Forces and potentials from energy bounds for ¹A₁′ and ³E′ in Li₃H⁸⁺ (centred triangle, R = 1 bohr)

Two electrons move in the continuum around fixed nuclei: Li(1), Li(2) and Li(3) form an equilateral triangle, at a distance R from H at its centre, where R = 1. In atomic units Ĥ = h₁ + h₂ + 1/r₁₂, with h = −∇²/2 − 1/r_H − 3/r_Li(1) − 3/r_Li(2) − 3/r_Li(3). Energies omit the nuclear repulsion, 3·3/1 + 3·9/1.7321 ≈ 24.588. The point group is D3h, with H at (0, 0, 0), Li(1) at (1.00, 0, 0), Li(2) at (−0.50, 0.87, 0) and Li(3) at (−0.50, −0.87, 0). In each of the sectors ¹A₁′ (totally symmetric) and ³E′ (transforming like x), the levels are E₀ ≤ E₁ ≤ …, with each multiplet counted once. What does an enclosure of E₀ prove about the exact state?

Bounds are rounded outwards (lower ones and ρ down, upper ones up), and the factor 2λ + 2c − s is rounded up. Relative widths come from the printed numbers.

Certified lower bounds on the levels of h include −9.693 (1a₁′), −8.822 (1e′), −6.148 (2a₁′) and −5.137 (2e′). Their sums bound the levels of Ĥ, as the repulsion is positive. Bazley's projection, 1/r₁₂ ≥ (Q r₁₂ Q)⁻¹ with Q spanned by the pairs of 22 orbitals, restores part of it:

sector | some low configurations without repulsion | Bazley's E₀ ≥ | Bazley's E₁ ≥
¹A₁′ | (1a₁′)² −19.386, (1e′)² −17.644, 1a₁′ 2a₁′ −15.841 | −18.457 | −16.341
³E′ | 1a₁′ 1e′ −18.515, 1e′ 2a₁′ −14.970, 1a₁′ 2e′ −14.830 | −17.849 | −14.218

A normalized ψ of K correlated Gaussians has λ = ⟨Ĥ⟩ and r = (Ĥ − λ)ψ. Even with half its kinetic energy, h is certified to stay above −16.4. So with T the electrons' kinetic energy and any s > 0, Ĥ + c ≥ (T + s)/2 for c = 32.8 + s/2. Given ρ ≤ E₁ and μ ≥ ⟨r|(Ĥ + c)⁻¹|r⟩, the weighted Temple inequality bounds λ − E₀ by ε = μ(ρ + c)/(ρ − λ). Where Bazley's bound on E₀ is closer, ε is the distance to that. The part χ of ψ orthogonal to the exact state lies above ρ and has ⟨χ|Ĥ − E₀|χ⟩ ≤ ε, so ‖χ‖² ≤ b = ε/(ρ − λ) and ⟨χ|T|χ⟩ ≤ τ = 2ε + (2λ + 2c − s)b. By hydrogen's inequality ⟨χ|1/r|χ⟩ ≤ ‖χ‖‖∇χ‖, its 1/r₁₂ is at most √(bτ), and its Σ1/r over both electrons twice that. For an operator A ≥ 0, √⟨A⟩ obeys the triangle inequality, so the exact mean lies between the two values (√⟨ψ|A|ψ⟩ ± √⟨χ|A|χ⟩)², once the larger is divided by 1 − b. Each step is rounded outwards, with μ covering the rounding of λ, and each ± has one more unit in its last digit for the rounding of the root before it. Each Σ1/r is averaged over equivalent centres.

¹A₁′ has ρ = −16.341, s = 5 and c = 35.3. Some smaller bases give:

K | λ | μ | ε | b | τ | √(T in ψ) ± √τ | exact T
16 | −18.420 | 0.0119 | 0.037 | 0.0178 | 0.586 | 2.574 ± 0.767 | [3.2, 11.4]
32 | −18.4250 | 0.00168 | 0.0153 | 0.00735 | 0.242 | 2.575 ± 0.493 | [4.3, 9.5]
64 | −18.42559 | 0.000179 | 0.00163 | 0.000782 | 0.0258 | 2.576 ± 0.162 | [5.8, 7.6]

At K = 128 (56 s), λ = −18.425653 and μ = 1.49×10⁻⁵. Rounding up, ε = 0.000136, b = 0.000136/2.084653 = 6.53×10⁻⁵, τ = 2·0.000136 + 28.75·6.53×10⁻⁵ = 0.00215 and √(bτ) = 0.000375.

A | mean in ψ | its root ± √(bound in χ) | exact mean | relative width
T | 6.63339 | 2.5755 ± 0.0465 | [6.39, 6.88] | 7.4%
1/r₁₂ | 0.85340 | 0.9238 ± 0.0195 | [0.817, 0.890] | 8.6%
Σ1/r_H | 2.69208 | 1.6408 ± 0.0275 | [2.60, 2.79] | 7.1%
Σ1/r_Li(1) | 2.58004 | 1.6063 ± 0.0275 | [2.49, 2.67] | 7.0%

³E′ has ρ = −14.218, s = 10 and c = 37.8. Some smaller bases give:

K | λ | μ | ε | b | τ | √(T in ψ) ± √τ | exact T
16 | −17.8340 | 0.0134 | 0.0150 | 0.00415 | 0.155 | 2.911 ± 0.395 | [6.3, 11.0]
32 | −17.8394 | 0.00211 | 0.0096 | 0.00266 | 0.0989 | 2.911 ± 0.316 | [6.7, 10.5]
64 | −17.84030 | 0.000231 | 0.00151 | 0.000417 | 0.0155 | 2.912 ± 0.126 | [7.7, 9.3]

At K = 128 (56 s), λ = −17.840391 and μ = 3.24×10⁻⁵. Rounding up, ε = 0.000211, b = 0.000211/3.622391 = 5.83×10⁻⁵, τ = 2·0.000211 + 29.92·5.83×10⁻⁵ = 0.00217 and √(bτ) = 0.000356.

A | mean in ψ | its root ± √(bound in χ) | exact mean | relative width
T | 8.47770 | 2.9116 ± 0.0467 | [8.20, 8.76] | 6.6%
1/r₁₂ | 0.66118 | 0.8131 ± 0.0190 | [0.630, 0.693] | 9.5%
Σ1/r_H | 2.38207 | 1.5434 ± 0.0268 | [2.30, 2.47] | 7.1%
Σ1/r_Li(1) | 2.73302 | 1.6532 ± 0.0268 | [2.64, 2.83] | 7.0%

The total energy E is E₀ ∈ [λ − ε, λ] plus the centres' own [24.5884, 24.5885]. The virial theorem gives the force on a uniform stretch, −R dE/dR = E + ⟨T⟩:

state | E | E + ⟨T⟩ | dE/dR | the frame tends to
¹A₁′ | [6.1626, 6.1629] | [12.5526, 13.0429] | [−13.05, −12.55] | expand
³E′ | [6.7477, 6.7482] | [14.9477, 15.5082] | [−15.51, −14.94] | expand

The exact means are ordered (with overlapping ones in braces) as follows.
T: ¹A₁′ < ³E′
1/r₁₂: ³E′ < ¹A₁′
Σ1/r_H: ³E′ < ¹A₁′
Σ1/r_Li(1): {¹A₁′, ³E′}